A trapped particle with a non-parabolic dispersion

(a) A particle on the line has the energy K + 9x², with ħ = 1 and K = 9p⁶ + 9p, where p is its momentum. Enclose its lowest level, written 9E₀.
(b) As in (a), with K = 9p⁶ + 36p.
(c) As in (a), with K = 9p⁶ + 81p.

Bounds are rounded outwards (lower ones down, upper ones up). Gaps and percentages come from the rounded numbers as printed.

(a) In momentum space the trap acts as the kinetic energy and K as the potential. Renaming p as x and dividing by 9 gives H = −d²/dx² + V. Here V = x⁶ + x.

For real W(x), integrating ‖ψ′ + Wψ‖² by parts gives H = A†A + U, with A = d/dx + W and U = V + W′ − W². As A†A ≥ 0, E₀ ≥ inf U, and a number lies under U if the difference can be written with no negative term.

With W = ax², U = x⁶ − a²x⁴ + (2a + 1)x, and inf U is largest near a = −0.500. For W = −x²/2,
  W′ = −x and W² = x⁴/4
  U = x⁶ − x⁴/4
  U + 1/432 = x⁶ − x⁴/4 + 1/432 = (x² − 1/6)²(x² + 1/12) ≥ 0
so E₀ ≥ −1/432 > −0.003.

With W = bx³ + ax, U = (1 − b²)x⁶ − 2abx⁴ + (3b − a²)x² + x + a, and inf U is largest near a = 0.798 and b = 0.775. For W = 3x³/4 + 3x/4,
  W′ = 9x²/4 + 3/4 and W² = 9x⁶/16 + 9x⁴/8 + 9x²/16
  U = 7x⁶/16 − 9x⁴/8 + 27x²/16 + x + 3/4
  U − 7/12 = 7x⁶/16 − 9x⁴/8 + 27x²/16 + x + 1/6 = (x + 1/3)²[(x − 4/3)²[(7/16)(x + 1)² + 1/72] + (1/8)(x + 4/3)² + 673/2376] + (25/792)(x + 37/45)² ≥ 0
so E₀ ≥ 7/12 > 0.583.

With W = kx³ + bx + a, U = (1 − k²)x⁶ − 2bkx⁴ − 2akx³ + (3k − b²)x² + (1 − 2ab)x + b − a², and inf U is largest near a = 0.288, b = 1.07 and k = 0.620. For W = 3x³/5 + 43x/40 + 3/10,
  W′ = 9x²/5 + 43/40 and W² = 9x⁶/25 + 129x⁴/100 + 9x³/25 + 1849x²/1600 + 129x/200 + 9/100
  U = 16x⁶/25 − 129x⁴/100 − 9x³/25 + 1031x²/1600 + 71x/200 + 197/200
  U − 91/100 = (x − 9/8)²[(16/25)(x² + 9x/8 + 1/4)² + (1/100)(x + 9/8)² + 9/1600] + (1/1200)(x + 39/32)² + 59x²/19200 ≥ 0
so E₀ ≥ 91/100 = 0.91.

Upper bound. The mean energy of any trial state is at least E₀. Take ψ = φ = e^(−(x + 1/4)²), so that ψ′/φ = −2x − 1/2. Averaging over the normalized φ², x is Gaussian with mean −1/4 and variance 1/4, so ⟨x⟩ = −1/4, ⟨x²⟩ = 5/16 and ⟨x⁶⟩ = 1741/4096. Then
  kinetic = ⟨4x² + 2x + 1/4⟩ = 5/4 − 1/2 + 1/4 = 1
  potential = ⟨x⁶ + x⟩ = 1741/4096 − 1/4 = 717/4096
and E₀ ≤ 1 + 717/4096 = 4813/4096 < 1.176.

So 0.910 ≤ E₀ ≤ 1.176, a gap of 16% of the zero-point energy (1.63). Numerically (uncertified) E₀ ≈ 1.0500. On the same scale the lower bounds −0.003, 0.583 and 0.910 miss it by 65%, 29% and 8.6%, and the upper by 7.7%.

(b) Here V = x⁶ + 4x.

With W = ax³, U = (1 − a²)x⁶ + 3ax² + 4x, and inf U is largest near a = 1.00. For W = x³,
  W′ = 3x² and W² = x⁶
  U = 3x² + 4x
  U + 4/3 = 3x² + 4x + 4/3 = 3(x + 2/3)² ≥ 0
so E₀ ≥ −4/3 > −1.34.

With W = bx² + a, U = x⁶ − b²x⁴ − 2abx² + (2b + 4)x − a², and inf U is largest near a = 0.726 and b = −1.62. For W = 7/10 − 3x²/2,
  W′ = −3x and W² = 9x⁴/4 − 21x²/10 + 49/100
  U = x⁶ − 9x⁴/4 + 21x²/10 + x − 49/100
  U + 11/16 = x⁶ − 9x⁴/4 + 21x²/10 + x + 79/400 = (x + 1)²[(x² − x − 1/4)² + x²/4 + 117/1520] + (4/19)(x + 21/40)² ≥ 0
so E₀ ≥ −11/16 > −0.69.

Upper bound. Take ψ = φ = e^(−3(x + 1/2)²/2), so that ψ′/φ = −3x − 3/2. Averaging over the normalized φ², x is Gaussian with mean −1/2 and variance 1/6, so ⟨x⟩ = −1/2, ⟨x²⟩ = 5/12 and ⟨x⁶⟩ = 319/576. Then
  kinetic = ⟨9x² + 9x + 9/4⟩ = 15/4 − 9/2 + 9/4 = 3/2
  potential = ⟨x⁶ + 4x⟩ = 319/576 − 2 = −833/576
and E₀ ≤ 3/2 − 833/576 = 31/576 < 0.06.

So −0.69 ≤ E₀ ≤ 0.06, a gap of 26% of the zero-point energy (2.90). Numerically (uncertified) E₀ ≈ −0.173. On the same scale the lower bounds −1.34 and −0.69 miss it by 40% and 18%, and the upper by 8.0%.

(c) Here V = x⁶ + 9x.

With W = ax³, U = (1 − a²)x⁶ + 3ax² + 9x, and inf U is largest near a = 0.864. For W = 2x³/3,
  W′ = 2x² and W² = 4x⁶/9
  U = 5x⁶/9 + 2x² + 9x
  U + 20/3 = 5x⁶/9 + 2x² + 9x + 20/3 = (x + 1)²[(x − 1)²(5x²/9 + 10/9) + 13/24] + (25/8)(x + 19/15)² ≥ 0
so E₀ ≥ −20/3 > −6.67.

With W = bx² + a, U = x⁶ − b²x⁴ − 2abx² + (2b + 9)x − a², and inf U is largest near a = 1.79 and b = −1.99. For W = 29/16 − 2x²,
  W′ = −4x and W² = 4x⁴ − 29x²/4 + 841/256
  U = x⁶ − 4x⁴ + 29x²/4 + 5x − 841/256
  U + 17/4 = x⁶ − 4x⁴ + 29x²/4 + 5x + 247/256 = (x + 5/4)²[(x² − 5x/4 − 3/4)² + (5/8)(x + 1/4)² + 577/48256] + (9025/96512)(x + 49/190)² ≥ 0
so E₀ ≥ −17/4 = −4.25.

Upper bound. Take ψ = φ = e^(−9(x + 5/6)²/4), so that ψ′/φ = −9x/2 − 15/4. Averaging over the normalized φ², x is Gaussian with mean −5/6 and variance 1/9, so ⟨x⟩ = −5/6, ⟨x²⟩ = 29/36 and ⟨x⁶⟩ = 72085/46656. Then
  kinetic = ⟨81x²/4 + 135x/4 + 225/16⟩ = 261/16 − 225/8 + 225/16 = 9/4
  potential = ⟨x⁶ + 9x⟩ = 72085/46656 − 15/2 = −277835/46656
and E₀ ≤ 9/4 − 277835/46656 < −3.70.

So −4.25 ≤ E₀ ≤ −3.70, a gap of 13% of the zero-point energy (4.22). Numerically (uncertified) E₀ ≈ −3.914. On the same scale the lower bounds −6.67 and −4.25 miss it by 65% and 8.0%, and the upper by 5.1%.